A one-dimensional mixture of two Bose gases and two Fermi gases with contact repulsion

Spinless particles fill an infinite line, with ħ = 1, total density 1 and pair potentials λc δ(x − x′). We bound the ground-state energy per particle, E, at λ = 0.05, 0.1, 1 and 5.

Species | Density | Mass | c with A | c with B | c with C | c with D
A (boson) | 0.1 | 1 | 8 | 2 | 0 | 5
B (boson) | 0.1 | 1.25 | 2 | 4 | 4 | 1
C (fermion) | 0.7 | 5 | 0 | 4 | – | 5
D (fermion) | 0.1 | 1 | 5 | 1 | 5 | –

Bounds on E and e(γ) are rounded outwards (lower ones down, upper ones up). Gaps come from the printed numbers.

A Lieb–Liniger gas of density n, inverse mass μ and coupling g has the energy density μn³e(γ)/2, with γ = g/(μn). Here e rises from γ at weak coupling to π²/3, and is enclosed from its integral equation, at the unrounded γ. The lowest state of any symmetry is bosonic, so this is a lower bound for any set of species that share μ and g. Split H into such pieces, where the μ's of those that hold a species add to at most its 1/mass, and the g's of those that hold a pair to at most its λc. The pieces' energies add to a lower bound. Like fermions never meet, so their coupling counts as ∞.

λ | Piece | n | μ | g | γ | e(γ) ≥ | Energy
0.05 | BCD | 0.9 | 0.0057 | 0.05 | 9.75 | 2.2925 | 0.00476
0.05 | AB | 0.2 | 0.51 | 0.1 | 0.980 | 0.62951 | 0.00128
0.05 | AD | 0.2 | 0.41 | 0.25 | 3.05 | 1.3647 | 0.00224
0.05 | BC | 0.8 | 0.0032 | 0.05 | 19.5 | 2.7126 | 0.00222
0.05 | CD | 0.8 | 0.013 | 0.2 | 19.2 | 2.7050 | 0.00900
0.05 | A | 0.1 | 0.08 | 0.05 | 6.25 | 1.9516 | 0.00008
0.05 | C | 0.7 | 0.1781 | ∞ | ∞ | 3.2898 | 0.10048
0.05 | D | 0.1 | 0.5713 | ∞ | ∞ | 3.2898 | 0.00094
So E ≥ 0.1210. Unused coupling: BC 0.1.
0.1 | BCD | 0.9 | 0.011 | 0.1 | 10.1 | 2.317 | 0.0093
0.1 | AD | 0.2 | 0.76 | 0.5 | 3.29 | 1.425 | 0.0043
0.1 | BC | 0.8 | 0.019 | 0.3 | 19.7 | 2.717 | 0.0132
0.1 | CD | 0.8 | 0.026 | 0.4 | 19.2 | 2.705 | 0.0180
0.1 | A | 0.1 | 0.24 | 0.3 | 12.5 | 2.461 | 0.0003
0.1 | C | 0.7 | 0.144 | ∞ | ∞ | 3.289 | 0.0812
0.1 | D | 0.1 | 0.203 | ∞ | ∞ | 3.289 | 0.0003
So E ≥ 0.126. Unused coupling: AB 0.2.
1 | BCD | 0.9 | 0.07 | 1 | 15.9 | 2.604 | 0.0664
1 | AB | 0.2 | 0.15 | 0.36 | 12.0 | 2.434 | 0.0015
1 | AD | 0.2 | 0.85 | 5 | 29.4 | 2.886 | 0.0098
1 | BC | 0.8 | 0.05 | 2.43 | 60.8 | 3.083 | 0.0395
1 | CD | 0.8 | 0.08 | 4 | 62.5 | 3.089 | 0.0633
1 | B | 0.1 | 0.53 | 0.21 | 3.96 | 1.576 | 0.0004
So E ≥ 0.180. Unused coupling: AA 2.64, AB 1.64, BC 0.57.
5 | ABD | 0.3 | 0.23 | 0.39 | 5.65 | 1.869 | 0.0058
5 | BCD | 0.9 | 0.2 | 4.61 | 25.6 | 2.833 | 0.2065
5 | AB | 0.2 | 0.24 | 9.61 | 200 | 3.225 | 0.0031
5 | AD | 0.2 | 0.53 | 24.61 | 232 | 3.233 | 0.0069
5 | B | 0.1 | 0.13 | 5.39 | 415 | 3.258 | 0.0002
5 | D | 0.1 | 0.04 | ∞ | ∞ | 3.289 | 0.0001
So E ≥ 0.222. Unused coupling: AA 5.39, BC 15.39, CD 20.39.

From above, a group of species shares one Lieb–Liniger wavefunction, with μ averaged over its particles and g over its pairs. Groups that overlap are independent, and add the mean field λc n n′ for each two of their species. Separate domains divide the line; n is then the density inside one, and its energy is weighted by its share.

λ | Group | Domain (share) | n | μ | g | γ | e(γ) ≤ | Energy
0.05 | A | 1 (1) | 0.1 | 1 | 0.4 | 4.00 | 1.585 | 0.00079
0.05 | B | 1 (1) | 0.1 | 0.8 | 0.2 | 2.50 | 1.212 | 0.00048
0.05 | C | 1 (1) | 0.7 | 0.2 | ∞ | ∞ | 3.290 | 0.11285
0.05 | D | 1 (1) | 0.1 | 1 | ∞ | ∞ | 3.290 | 0.00165
Mean field adds 0.03550, so E ≤ 0.1513.
0.1 | A | 1 (1) | 0.1 | 1 | 0.8 | 8.00 | 2.147 | 0.0011
0.1 | B | 1 (1) | 0.1 | 0.8 | 0.4 | 5.00 | 1.769 | 0.0007
0.1 | C | 1 (1) | 0.7 | 0.2 | ∞ | ∞ | 3.290 | 0.1128
0.1 | D | 1 (1) | 0.1 | 1 | ∞ | ∞ | 3.290 | 0.0016
Mean field adds 0.0710, so E ≤ 0.188.
1 | A | 1 (0.76) | 5/38 | 1 | 8 | 60.8 | 3.084 | 0.0027
1 | C | 1 (0.76) | 35/38 | 0.2 | ∞ | ∞ | 3.290 | 0.1954
1 | B | 2 (0.24) | 5/12 | 0.8 | 4 | 12.0 | 2.435 | 0.0169
1 | D | 2 (0.24) | 5/12 | 1 | ∞ | ∞ | 3.290 | 0.0286
Mean field adds 0.0417, so E ≤ 0.286.
5 | A | 1 (0.68) | 5/34 | 1 | 40 | 272 | 3.243 | 0.0035
5 | C | 1 (0.68) | 35/34 | 0.2 | ∞ | ∞ | 3.290 | 0.2440
5 | B | 2 (0.15) | 2/3 | 0.8 | 20 | 37.5 | 2.967 | 0.0527
5 | D | 3 (0.17) | 10/17 | 1 | ∞ | ∞ | 3.290 | 0.0569
So E ≤ 0.358.

Method | λ = 0.05 | λ = 0.1 | λ = 1 | λ = 5
E ≥, pieces of one species (0.03 s per λ) | 0.1157 | 0.116 | 0.117 | 0.117
E ≥, pieces of up to two species (0.07 s) | 0.1203 | 0.125 | 0.168 | 0.181
E ≥, pieces of up to three species (0.1 s) | 0.1210 | 0.126 | 0.180 | 0.222
E ≥, pieces of up to four species (0.1 s) | 0.1210 | 0.126 | 0.180 | 0.222
E ≤, all independent | 0.1513 | 0.188 | 0.828 | 3.668
E ≤, one group | 0.6909 | 0.691 | 0.691 | 0.691
E ≤, all apart | 0.3172 | 0.354 | 0.507 | 0.556
E ≤, best grouping | 0.1513 | 0.188 | 0.286 | 0.358
best gap/upper bound | 20% | 33% | 37% | 38%